Using the spin of an open shell in a 2-RDM bound: 5 electrons in 5 orbitals of the radical cation of ketenimine with its C1–H5 bond stretched to 1.70 Å

C₂H₃N⁺, the radical cation of ketenimine (SMILES C=C=N, with its heavy atoms numbered from the left), with its C1–H5 bond stretched from 1.08 to 1.70 Å. Bond lengths in Å: C1–H4 1.08. We keep 5 electrons in 5 localized ROHF/6-31G* orbitals of the doublet, and freeze the other 16. Filled in the mean field: 1 = σ(C1–H4), 2 = σ(C1–H5). Half filled: 3 = p(C1) − p(N). Empty: 4 = σ*(C1–H5), 5 = σ*(C1–H4).

H = Σ h_pq E_pq + ½ Σ (pq|rs)(E_pq E_rs − δ_qr E_ps), where E_pq = a_p†a_q + b_p†b_q, and a and b annihilate up and down electrons. Our bounds are for this finite model, defined by these rounded integrals, with h_pq = h_qp, (pq|rs) = (qp|rs) = (rs|pq) and all others zero. All energies are in millihartree.
h11 = −2823, h22 = −2388, h33 = −2249, h44 = −1926, h55 = −1855, h12 = −103, h14 = −22, h15 = −245, h24 = −347, h25 = −26, h45 = −25
(11|11) = 702, (11|22) = 375, (11|33) = 440, (11|44) = 345, (11|55) = 643, (22|22) = 525, (22|33) = 389, (22|44) = 508, (22|55) = 361, (33|33) = 480, (33|44) = 350, (33|55) = 413, (44|44) = 565, (44|55) = 332, (55|55) = 653
(12|12) = 18, (13|13) = 35, (14|14) = 16, (15|15) = 152, (23|23) = 26, (24|24) = 155, (25|25) = 17, (34|34) = 15, (35|35) = 20, (45|45) = 13
(11|12) = 7, (11|14) = −9, (11|15) = 19, (11|24) = 113, (11|25) = 27, (11|45) = 4, (22|12) = 25, (22|14) = 22, (22|15) = 78, (22|24) = 35, (22|25) = −5, (22|45) = −2, (33|12) = 9, (33|14) = −1, (33|15) = 93, (33|24) = 111, (33|25) = −4, (33|45) = −12, (44|12) = 19, (44|14) = 21, (44|15) = 71, (44|24) = −43, (44|25) = −5, (44|45) = −2, (55|12) = 2, (55|14) = −9, (55|15) = −28, (55|24) = 107, (55|25) = 24, (55|45) = 2
(12|14) = 16, (12|15) = 15, (12|24) = 9, (12|25) = 11, (12|45) = 11, (13|23) = 14, (13|34) = 9, (13|35) = 23, (14|15) = 8, (14|25) = 10, (14|45) = 11, (15|24) = 40, (15|25) = −10, (15|45) = −9, (23|34) = 19, (23|35) = 8, (24|25) = 1, (24|45) = −5, (25|45) = 14, (34|35) = 5

How cheaply can we narrow the window on the energy E of the lowest doublet, and how much comes from its spin alone? The variational 2-RDM (two-electron reduced density matrix) lower bound, or bootstrap, is a semidefinite program. Its unknowns are the one- and two-body moments (expectation values), and it minimizes ⟨H⟩ under conditions that the true state meets. The moments that it finds, the minimizer, need not be those of any state. They can be taken real, and averaged over spin rotations and the changes of orbitals' signs that leave H unchanged. For an open shell, averaging over rotations makes the program smaller but the bound weaker. We start with the sum rules ⟨N⟩ = 5, ⟨E_pq N⟩ = 5⟨E_pq⟩ and ⟨S²⟩ = ¾, and with ⟨O†O⟩ ≥ 0 for every O that removes two electrons (the P condition), adds two (Q) or moves one (G). Our plan from the start is to take the state with Sz = S in place of the average over rotations. In the first step we compare that with some cheap conditions, and then we set a target for the gap. At each later step we try further conditions, going on to larger ones, up to a limit, if none gains much. We shortlist them by their results, and from that list keep the cheapest that meets the target, or else the cheapest that gains at least nine tenths as much as the best.

For orbital 1, say, α1 = a1†a1, β1 = b1†b1, α1′ = 1 − α1, n1 = E11, m1 = 2 − n1, q1 = n1 − 1, S1 is its spin, and z1, s1 and d1 project on zero, single and double occupation. A configuration lists the number of electrons in each orbital. The upper bound comes from a trial state, here the lowest doublet eigenvector, at −8433.529. Its main configurations, with their weights rounded down, are 22100 94.0%, 20120 3.6%, 21110 1.1%, 02102 0.67%, 12101 0.15%, 11111 0.14%. Numbers are computed in floating point unless they are called proved. Proved bounds are rounded outwards. Unproved energies and gains can be off by 1 in their last digit, as we round them so that they add up. Working uses the printed numbers, an expectation value given without working uses the unrounded moments, and a 0 may be a small number rounded.

Step 1. P, Q and G give −8438.742, which leaves a gap of 5.213. We show a few of the moments, rounded, in units of 10⁻⁴. We mostly pick ones that differ a lot from the trial state's, or that a test below depends on.
moment | meaning | trial state | minimizer
d5 | σ*(C1–H4) doubly occupied | 73 | 101
m1n5 | holes in σ(C1–H4) times electrons in σ*(C1–H4) | 320 | 421
S1·S2 | spin correlation of σ(C1–H4) and σ(C1–H5) | −10 | 1
S2·S3 | spin correlation of σ(C1–H5) and orbital 3 | −17 | 55
S3·S4 | spin correlation of orbital 3 and σ*(C1–H5) | −87 | −48
S3·S5 | spin correlation of orbital 3 and σ*(C1–H4) | −10 | −37
E51E42 | electrons from σ(C1–H4) to σ*(C1–H4) and from σ(C1–H5) to σ*(C1–H5) | −622 | −987
Against the trial state, the minimizer changes the terms of H that move no electrons by +5.43. Among the others, it saves most on moving two electrons from σ(C1–H4) and σ(C1–H5) to σ*(C1–H5) and σ*(C1–H4) (−2.49), then an electron from σ(C1–H4) to σ*(C1–H4) (−2.24), then a pair from σ(C1–H4) to σ*(C1–H4) (−1.95).

In this step we search separately for inequalities that involve the total spin, and reserve up to two numbered tests for them, even if other kinds of test promise more. To find the other numbered tests, we scan thousands of simple inequalities and equations at the minimizer, and pick a few that it breaks, favouring short ones with a large estimated gain.

(1) While σ(C1–H5) holds one electron, the other orbitals have spin 0 or 1, to make ½ in all. Then S2·S = ½(S² + S2² − (S − S2)²) is ¾ or −¼. So S2·S ≤ ¾ s2.
⟨S2·S⟩ = ⟨¾ s2 + S1·S2 + S2·S3 + S2·S4 + S2·S5⟩ = ¾(36) + 1 + 55 + (−1) + 1 = 83
⟨¾ s2 − S2·S⟩ = ¾(36) − 83 = −56, which is impossible. The trial state gives 15.4. Mixing in 56/71.4 ≈ 78% of the trial state would repair it, so alone it can close at most that much of the gap.

(2) An odd number of electrons in σ(C1–H4), orbital 3 and σ*(C1–H4) leaves a net spin. With Y = m1 − q3 − n5 and T = S1 + S3 + S5, Y + 2Tz is odd, so its square is at least 1, and averaging over rotations gives 3Y² + 4T² ≥ 3.
⟨Y²⟩ = ⟨1 + m1 + n5 + 2 z1 − s3 + 2 d5 − 2 m1q3 − 2 m1n5 + 2 q3n5⟩ = 10000 + 219 + 216 + 2(107) − 9986 + 2(101) − 2(12) − 2(421) + 2(8) = 15
⟨T²⟩ = ⟨¾ s1 + ¾ s3 + ¾ s5 + 2 S1·S3 + 2 S1·S5 + 2 S3·S5⟩ = ¾(4) + ¾(9986) + ¾(14) + 2(−13) + 2(−4) + 2(−37) = 7395
⟨3Y² + 4T² − 3⟩ = 3(15) + 4(7395) − 30000 = −375, which is impossible. The trial state gives 79.

(3) The spin of σ*(C1–H4) can't pair fully with orbital 3 and σ*(C1–H5) at once. They have spin j ≤ 1, and its product with a spin ½ is at least −(j + 1)/2. So S5·(S3 + S4) ≥ −s5.
⟨s5 + S3·S5 + S4·S5⟩ = 14 + (−37) + (−20) = −43, which is impossible. The trial state gives 14.9.

Erdahl's T1 condition is ⟨O†O + OO†⟩ ≥ 0 for any sum O of products of three annihilators. The three-body terms cancel. T2 is like T1, but for products of a creator followed by two annihilators. T2′ extends T2 by letting each of its two squares add its own single annihilators, on any of the same orbitals, to O. Braces limit O to some orbitals. Three sets in braces give the orbitals for each of O's three factors. We can ask that a few orbitals have a positive reduced density matrix, with only the electron numbers and spins that the other orbitals can complete. Its higher moments are new unknowns, shared with any other condition on those orbitals.
A condition's cost is its number of Lagrange multipliers: one for an equation or inequality, and r(r + 1)/2 for each spin block with r rows, which makes 1000 for P, Q and G. Its least eigenvalue is that of its matrix at the current minimizer, in the moments' units, with a row for each distinct product of operators. Its gain is the rise in the bound when we add it and solve again. A density matrix has a row for each allowed state. Higher moments are chosen to make the least eigenvalue as large as possible, even where kept conditions share them.
Instead of averaging over rotations, we can take the member |ψ⟩ of the multiplet with Sz = S. Its up and down moments are then separate unknowns, the sum rules say that N↑ − 3, N↓ − 2 and S₊ = Σ a_p†b_p annihilate it, and each block has one change in Sz instead of one spin.
To search for good orbitals for a type of condition, we estimate the gains of many choices, solve with up to three of the most promising, and list the best. Other candidates may just take the orbitals of a numbered test. In all we solve with 17 conditions, and list 9.
condition | cost | least eigenvalue | gain
(1) alone | 1 | – | 0.041
(1) for every choice of orbitals | 5 | – | 0.041
(3) for every choice of orbitals | 30 | – | 0.256
T2 on {3}†{2,4}{1,2,4,5} | 93 | −152 | 1.649
density matrix of {1,3,5} | 103 | −3.5 | 0.983
T1 on {2,4}{1,2,4}{1,3,4} | 146 | −147 | 1.633
T1 on {1,2,4,5} | 220 | −43 | 2.324
T2′ on {2,3,4} | 606 | −189 | 1.342
P, Q and G for Sz = S | 2795 | – | 3.830
Taking Sz = S gains most in this table, but we put a low cap on the others' cost. Adding all of T1 instead would gain 4.751 at a cost of 875. As planned, we take Sz = S from now on, and the gap falls to 1.383. We set a target of 0.2.

Step 2.
moment | meaning | trial state | minimizer
m1m2 | holes in σ(C1–H4) times holes in σ(C1–H5) | 33 | 78
m2q3 | holes in σ(C1–H5) times excess electrons in orbital 3 | 0 | 7
α2 − β2 | spin density of σ(C1–H5) | 118 | 127
α3 − β3 | spin density of orbital 3 | 9837 | 9828
E51² | a pair from σ(C1–H4) to σ*(C1–H4) | −1676 | −1739

(4) X = α3 + β3 − β2′ takes integer values, so X(X − 1) ≥ 0.
⟨½X(X − 1)⟩ = ⟨β2′ − β2′α3 − β2′β3 + α3β3⟩ = 515 − 438 − 81 + 1 = −3, which is impossible. The trial state gives 0.

(5) In a doublet, the spins of σ(C1–H4) and σ*(C1–H4) are correlated equally along every axis, since 3 S1z S5z − S1·S5 has spin 2, which can't couple ½ to ½.
⟨3 S1z S5z − S1·S5⟩ = ⟨−½ α1′α5 + ½ β1′α5 + ½ α1′β5 + a1†b5†b1a5 − ½ β1′β5⟩ = −½(90) + ½(91) + ½(81) + 1 − ½(90) = −3, which is impossible.

Spin-resolved P, Q and G count only the part of O|ψ⟩ whose spin equals its Sz = M ≥ 0. With O′ = [S₊, O] and O″ = [S₊, O′], its squared norm is ⟨O†O⟩ − ⟨O′†O′⟩/(2M + 2) + ⟨O″†O″⟩/(2(2M + 2)(2M + 3)). The quadrupole sum rules say that all two-body operators of spin 2 have zero expectation in a doublet.
We solve with 13 conditions, and list 10.
condition | cost | least eigenvalue | gain
(4) alone | 1 | – | 0.003
(4) for every choice of orbitals | 20 | – | 0.005
quadrupole sum rules | 55 | – | 0.139
T1 on {1,4,5} | 92 | −6.7 | 0.121
T2 on {1,2,4}†{1}{5} | 102 | −9.7 | 0.048
spin-resolved P | 380 | −5.9 | 0.045
spin-resolved Q | 380 | −5.2 | 0.029
T1 on {1,2}{1,4,5}{2,4,5} | 526 | −22 | 1.124
density matrices of {1,2,5}, {1,3,5} and {1,4,5} | 615 | – | 0.701
spin-resolved G | 1600 | −17 | 0.319
We keep T1 on {1,2}{1,4,5}{2,4,5}, and the gap falls to 0.259.

Step 3.
moment | meaning | trial state | minimizer
s3 | orbital 3 singly occupied | 10000 | 9988
m1q3 | holes in σ(C1–H4) times excess electrons in orbital 3 | 0 | 7
α2 − β2 | spin density of σ(C1–H5) | 118 | 126
α3 − β3 | spin density of orbital 3 | 9837 | 9823
E51² | a pair from σ(C1–H4) to σ*(C1–H4) | −1676 | −1691

(6) In a doublet, the spins of orbital 3 and σ*(C1–H4) are correlated equally along every axis, since S3·S5 − 3 S3z S5z has spin 2, which can't couple ½ to ½.
⟨S3·S5 − 3 S3z S5z⟩ = ⟨−½ α3α5 + ½ β3α5 + ½ α3β5 − a3†b5†b3a5 − ½ β3β5⟩ = −½(78) + ½(19) + ½(77) − 6 − ½(11) = −2.5, which is impossible.

(7) This tests the amplitude for moving an electron from σ(C1–H4) to σ*(C1–H4) with the T1 operators u = b1a3b5, v = a1b1b3, w = b2a3b5 and x = b1a3b4, writing (u,v) for ⟨u†v + vu†⟩.
(u,u) = ⟨β1α3β5 + β1′α3′β5′⟩ = ⟨β1′ − β1′α3 − β1′β5 + α3β5⟩ = 99 − 81 − 84 + 77 = 11
(v,v) = ⟨α1β1β3 + α1′β1′β3′⟩ = ⟨β3 + α1′β1′ − α1′β3 − β1′β3⟩ = 91 + 75 − 10 − 22 = 134
(w,w) = ⟨β2α3β5 + β2′α3′β5′⟩ = ⟨β2′ − β2′α3 − β2′β5 + α3β5⟩ = 512 − 435 − 15 + 77 = 139
(x,x) = ⟨β1α3β4 + β1′α3′β4′⟩ = ⟨β1′ − β1′α3 − β1′β4 + α3β4⟩ = 99 − 81 − 7 + 431 = 442
(u,v) = ⟨−a3†b5†b3a1⟩ = 41
(u,w) = ⟨−b2†b1 + b2†b1α3 + b2†b1β5⟩ = −0 + 8 + 1 = 9
(u,x) = ⟨−b5†b4β1′ + b5†b4α3⟩ = −5 + 19 = 14
(v,w) = 0
(v,x) = ⟨−a3†b4†b3a1⟩ = −2
(w,x) = ⟨b2†b5†b4b1⟩ = −78
For O = 20u − 6v − 2w − x, (O,O) = 400(11) + 36(134) + 4(139) + 442 − 240(41) − 80(9) − 40(14) + 24(0) + 12(−2) + 4(−78) = −1234, which is impossible. The trial state gives 1102. So alone it can close at most 1234/2336 ≈ 53% of the gap.

We solve with 9 conditions, and list 8.
condition | cost | least eigenvalue | gain
(7) alone | 1 | – | 0.015
(7) with any coefficients | 10 | −3.1 | 0.015
quadrupole sum rules | 55 | – | 0.091
T1 on {1,3,5} | 92 | −2.9 | 0.013
spin-resolved Q | 380 | −1.4 | 0.012
spin-resolved P | 380 | −0.32 | 0.005
T1 on {3}{1,4,5}{1,2,4,5} | 504 | −6.5 | 0.117
spin-resolved G | 1600 | −5.9 | 0.038
We keep the quadrupole sum rules, and the gap falls to 0.168.

That meets the target. All three spin-resolved conditions and the quadrupole sum rules, in place of our additions, would leave 0.981. Leaving out each addition in turn would lose 1.076 and 0.091. For comparison, P, Q and G for Sz = S would leave 0.080 with all of T1 at a cost of 2660, or 0.005 with all of T2′ at a cost of 36960.

For the conditions that we kept, the Lagrange multipliers write H as a constant plus terms with nonnegative expectation values (a sum-of-squares certificate, too long to print). Rounding them and the trial state, checking in exact arithmetic and rounding the result outwards proves −8433.697 ≤ E ≤ −8433.528.
Evaluating the certificate in the trial state shows where the remaining gap is, rounded so as to add up: 0.015 in P, 0.013 in Q, 0.112 in G and 0.028 in T1 on {1,2}{1,4,5}{2,4,5}. The other condition has under 0.001.